Six quantum particles joined as a ring of six: bounds from springs

Six distinguishable particles of mass 1, except that number 6 has mass 2, move in the three-dimensional continuum at zero total momentum. They are bonded along 12, 16, 23, 34, 45, 56, and H = Σpᵢ²/2mᵢ + Σ_bonds v(r), with ħ = 1. Bound the ground-state energy E for v = −1/r and v = r⁴.

Bounds are rounded outwards (lower ones down, upper ones up), and the constants in their formulas in the safe direction. Percentages come from the printed numbers.

If the kinetic energy is at least Σap², with each p conjugate to its bond, then E is at least the sum of the lowest levels e(a) of ap² + v. The naive split divides each particle's 1/2m equally among its bonds. Any springs kr²/2 on the bonds give a split that wastes nothing: if their ground state has ⟨r²⟩ = (3/2)D on a bond, then a = kD²/2 and p = Σₗ⟨rₗ·r⟩pₗ/⟨r²⟩ (optimized Hall–Post). In the tables D, a and e are rounded down in turn, and sums count each bond of a row. For k = 1 the normal modes' z = ω² solve (z − 1)(z − 3)(z³ − 7z² + 14z − 7) = 0, and are 0.753, 1, 2.45, 3, 3.80, so Σω = ΣD ≈ 7.11.
bonds | naive a | D | a
12, 45 | 1/4 + 1/4 = 1/2 | 1.23764 | 0.76587
16, 56 | 1/4 + 1/8 = 3/8 | 1.07540 | 0.57824
23, 34 | 1/4 + 1/4 = 1/2 | 1.24361 | 0.77328

For v = −1/r, scaling gives e(a) = −0.25/a. The best springs obey k ∝ 1/D^(3/2), solved by iteration (0.04 s) and rounded.
bond | naive e | e at k = 1 | tuned k | D | a | e
12 (×2) | −0.5000 | −0.3265 | 0.61 | 1.5516 | 0.7342 | −0.3406
16 (×2) | −0.6667 | −0.4324 | 1 | 1.1138 | 0.6202 | −0.4031
23 (×2) | −0.5000 | −0.3233 | 0.56 | 1.6379 | 0.7511 | −0.3329
Summing over bonds gives E ≥ −3.3334 (naive), −2.1644 (k = 1) and −2.1532 (tuned k). Parabolas α + 0.0459 kr²/2 that touch v lie above it, so envelope theory gives Σα + (3/2)Σω ≤ −2.8704 + 8.9326 × √0.0459, and E ≤ −0.9566. A Gaussian with variances sD has ⟨H⟩ ≤ 2.2332/s − 4.0400/√s, so E ≤ −1.8271 at s = 1.22. Write it as exp(−ρ²/4s). Any function of this hyperradius ρ sees at most −0.59552∇² − 14.848/ρ in 15 dimensions, the operator that reproduces those terms, so E ≤ −1.8887. A sum of 50 Gaussians reaches −2.0609 (12 s).
Thus −2.1532 ≤ E ≤ −2.0609. Relative to the best upper bound, the three splits fall short by 62%, 5.0% and 4.5%, and the envelope misses by 54%. Tuning the springs closes 11% of the gap left at k = 1.

For v = r⁴, scaling gives e(a) ≥ 3.79967 a^(2/3). The best springs obey k ∝ D, solved by iteration (0.04 s) and rounded.
bond | naive e | e at k = 1 | tuned k | D | a | e
12 (×2) | 2.393 | 3.18065 | 1 | 1.24408 | 0.77386 | 3.20273
16 (×2) | 1.975 | 2.63724 | 0.9 | 1.12407 | 0.56859 | 2.60782
23 (×2) | 2.393 | 3.20113 | 1 | 1.24596 | 0.77620 | 3.20918
Summing over bonds gives E ≥ 13.522 (naive), 18.03804 (k = 1) and 18.03946 (tuned k). Parabolas α + 3.82 kr²/2 that touch v lie below it, so envelope theory gives Σα + (3/2)Σω ≥ −5.126 + 10.505 × √3.82, and E ≥ 15.405. A Gaussian with variances sD has ⟨H⟩ ≤ 2.6263/s + 130.92 s², so E ≤ 18.267 at s = 0.216. Functions of its hyperradius see at most −0.70035∇² + 0.51342 ρ⁴ in 15 dimensions, so E ≤ 18.197. A sum of 50 Gaussians reaches 18.079 (2.9 s).
Thus 18.03946 ≤ E ≤ 18.079. Relative to the best upper bound, the three splits fall short by 25%, 0.23% and 0.22%, and the envelope misses by 15%. Tuning the springs closes 3% of the gap left at k = 1.